Choosing moments to bound the energy of a nine-site piece of the square lattice in the Hubbard model

The sites, with one orbital each, lie on a square grid:

 1   2   3   4
 5   6   7   8
     9

The 11 nearest-neighbour bonds are 1–2–3–4, 5–6–7–8, 1–5, 2–6, 3–7, 4–8 and 6–9. The Hamiltonian is H = −t Σ hᵢⱼ + U Σ nᵢ↑nᵢ↓, where hᵢⱼ = Σσ (c†ᵢσ cⱼσ + h.c.) hops along a bond. Here t = 1 and U = 8, so energies are in units of t.

E₀ is the lowest energy of this finite lattice model with nine electrons. Which of 11 families of constraints raise a lower bound on it most cheaply?

Bounds are rounded outwards (lower ones down, upper ones up). Unless stated otherwise, gaps and percentages come from the printed numbers.

The one-electron levels are ±2.694, ±1.666, ±0.882, ±0.438 and 0, so nine free electrons leave an open shell, with one in the orbital at 0, at a total of −11.36. With the interaction, the best determinant found gives E₀ ≤ −2.6355, and a Lanczos vector of spin 1/2 over 15,876 determinants gives E₀ ≤ −3.2628. Their difference, 0.6273, serves as the correlation energy.

A ground state chosen with total Sᶻ = ½ makes the matrix ⟨A†B⟩ positive semidefinite for A, B in any list of operators, and has ⟨A†(Σnᵢ − 9)⟩ = ⟨A†(Sᶻ − ½)⟩ = 0, so the least ⟨H⟩ under these conditions is a lower bound. The first list has 1, cᵢσ, nᵢ, nᵢ↑nᵢ↓, cᵢ↑cᵢ↓, the spins Sᵢ and their adjoints. Averaging over particle–hole conjugation leaves 306 unknown moments, and the bound is −11.3579, which up to rounding is no better than dropping the interaction. No state has the optimal moments found. They make site 6 empty, single and double with probabilities p₀ = 0.000, p₁ = 1.000 and p₂ = 0.000, for which Cauchy–Schwarz limits √(⟨h₂₆⟩² + ⟨h₅₆⟩² + ⟨h₆₇⟩² + ⟨h₆₉⟩²) to √(8p₁)(√p₀ + √p₂) = 0.00, yet they have √(0.510² + 0.730² + 0.961² + 1.435²) = 1.94.

At site 2 the equations of motion are
  [c₂↑, H] = −c₁↑ − c₃↑ − c₆↑ + 8n₂↓c₂↑,
  [n₂↓c₂↑, H] = 8n₂↓c₂↑ − (n₂↓c₁↑ − S⁻₂c₁↓ + c†₁↓c₂↑c₂↓) − (n₂↓c₃↑ − S⁻₂c₃↓ + c†₃↓c₂↑c₂↓) − (n₂↓c₆↑ − S⁻₂c₆↓ + c†₆↓c₂↑c₂↓).
They suggest some of these 11 candidates, each taken together with adjoints, spin-rotated images and i ↔ j:
- Hubbard operators: nᵢ↓cᵢ↑ on the 9 sites
- hops: Σσ c†ᵢσ cⱼσ on the 11 bonds
- singlet pairs: cᵢ↑cⱼ↓ − cᵢ↓cⱼ↑ on the 11 bonds
- spin-dressed electrons: Sᶻᵢcⱼ↑ + S⁻ᵢcⱼ↓ on the 11 bonds
- charge-dressed electrons: nᵢcⱼ↑ on the 11 bonds
- pair-dressed holes: c†ⱼ↓cᵢ↑cᵢ↓ on the 11 bonds
- electron triples: cᵢ↑cᵢ↓cⱼ↑ on the 11 bonds
- spin twists: Sᵢ×Sⱼ on the 11 bonds
- distant spin dressings: Sᶻᵢcₖ↑ + S⁻ᵢcₖ↓ on the 13 pairs i, k two bonds apart
- distant hops: c†ᵢσ cₖσ′ on the 13 pairs i, k two bonds apart
- three-site density matrices: ρ ⪰ 0 on the 19 connected triples

Each round tries every candidate left. The table gives the share of the remaining gap that it closes, and in brackets the moments that it adds. Of those that close at least 2% and a third of the round's largest share, the best per added moment is kept. A row ends when its family is kept, and too large means over 3500 moments. We stop after six rounds. Figures for sets whose bounds aren't printed use unrounded values.

candidate | round 1 | round 2 | round 3 | round 4 | round 5 | round 6
Hubbard operators | 88% (108) | 72% (108)
hops | 54% (286) | 3% (286) | 0% (264) | 1% (207) | 1% (207) | 0.4% (141)
singlet pairs | 57% (55)
spin-dressed electrons | 0% (426) | 45% (426) | 58% (547)
charge-dressed electrons | 73% (382) | 39% (382) | 11% (503) | 2% (791) | 3% (791) | 4% (1155)
pair-dressed holes | 51% (358) | 13% (358) | 3% (490) | 2% (816) | 4% (816) | 4% (1180)
electron triples | 0% (299) | 0% (299) | 0% (277) | <0.1% (239) | <0.1% (239) | 0% (239)
spin twists | 0% (206) | 42% (206) | 0% (206) | 38% (187)
distant spin dressings | 0% (506) | 39% (506) | 29% (649) | 59% (1135) | 35% (1097)
distant hops | 4% (723) | 55% (677) | <0.1% (651) | 38% (585) | 7% (833) | 1% (686)
three-site density matrices | 78% (1706) | 68% (1687) | 29% (1615) | 46% (1368) | 14% (1292) | too large

round | added | moments | largest block | seconds for the kept set | E₀ ≥ | gap/correlation energy
1 | singlet pairs | 361 | 20 | 0.1 | −6.7765 | 560%
2 | Hubbard operators | 469 | 20 | 0.1 | −4.2572 | 159%
3 | spin-dressed electrons | 1016 | 40 | 0.6 | −3.6767 | 66%
4 | spin twists | 1203 | 40 | 0.9 | −3.5209 | 41%
5 | distant spin dressings | 2300 | 66 | 4.5 | −3.4314 | 27%
6 | charge-dressed electrons | 3455 | 88 | 15 | −3.4253 | 26%

The distant hops work together with the singlet pairs: they raise the bound by 0.344 in round 1, but by 1.937 in round 2. Once the singlet pairs are in, the gain from charge-dressed electrons falls from 5.901 to 1.354. Leaving one family out of the final set multiplies its gap by 1.00 (singlet pairs), 3.5 (Hubbard operators), 3.8 (spin-dressed electrons), 1.01 (spin twists), 1.54 (distant spin dressings) and 1.04 (charge-dressed electrons).

Here are some uncertified moments of the optima found, beside the trial state's. Some spin correlations are left out.

moment | round 1 | round 2 | round 6 | trial state
⟨n₁↑n₁↓⟩ | 0.051 | 0.037 | 0.037 | 0.035
⟨n₂↑n₂↓⟩ | 0.059 | 0.048 | 0.046 | 0.043
⟨n₃↑n₃↓⟩ | 0.058 | 0.049 | 0.047 | 0.044
⟨n₄↑n₄↓⟩ | 0.050 | 0.036 | 0.035 | 0.033
⟨n₅↑n₅↓⟩ | 0.051 | 0.035 | 0.035 | 0.033
⟨h₁₂⟩ | 0.995 | 0.684 | 0.591 | 0.548
⟨h₁₅⟩ | 1.002 | 0.709 | 0.679 | 0.666
⟨h₂₃⟩ | 0.986 | 0.664 | 0.631 | 0.545
⟨h₂₆⟩ | 0.996 | 0.565 | 0.422 | 0.422
⟨h₃₄⟩ | 0.971 | 0.679 | 0.569 | 0.539
⟨S₁·S₂⟩ | – | – | −0.373 | −0.356
⟨S₁·S₅⟩ | – | – | −0.469 | −0.485
⟨S₂·S₃⟩ | – | – | −0.369 | −0.332
⟨S₂·S₆⟩ | – | – | −0.207 | −0.247

The mean occupations per one-electron orbital, each rounded on its own, are:

level | round 1 | round 2 | round 6 | trial state
−2.694 | 1.965 | 1.805 | 1.663 | 1.655
−1.666 | 1.903 | 1.622 | 1.556 | 1.518
−0.882 | 1.815 | 1.374 | 1.381 | 1.321
−0.438 | 1.969 | 1.200 | 1.231 | 1.184
0.000 | 1.000 | 1.000 | 1.000 | 1.000
0.438 | 0.031 | 0.800 | 0.769 | 0.816
0.882 | 0.185 | 0.626 | 0.619 | 0.680
1.666 | 0.097 | 0.378 | 0.444 | 0.481
2.694 | 0.035 | 0.195 | 0.337 | 0.345

With the multipliers checked in interval arithmetic, the families kept give −3.4253 ≤ E₀ ≤ −3.2628. For other values of U, here is the bracket with the first list and Hubbard operators, and the share of it that one more family closes. Families that would need 1800 moments or more in the original model are left out.

U | −8 | −2 | 1 | 2 | 4 | 16
E₀ ≤ | −36.774 | −16.366 | −9.367 | −7.731 | −5.451 | −1.754
E₀ ≥ | −38.670 | −17.035 | −9.549 | −8.229 | −6.377 | −2.446
hops | 0% | 0% | 0% | 0% | 0% | 0%
singlet pairs | 0% | 0% | 0% | 0% | 0% | 0%
spin-dressed electrons | 10% | 9% | 50% | 53% | 56% | 61%
charge-dressed electrons | 30% | 21% | 15% | 11% | 10% | 10%
pair-dressed holes | 18% | 13% | 10% | 6% | 4% | 2%
electron triples | 0% | 0% | 0% | 0% | 0% | 0%
spin twists | 0% | 0% | 0% | 0% | 0% | 0%
distant spin dressings | 14% | 26% | 49% | 43% | 37% | 16%
distant hops | 0% | 0% | 0% | 0% | 0% | 0%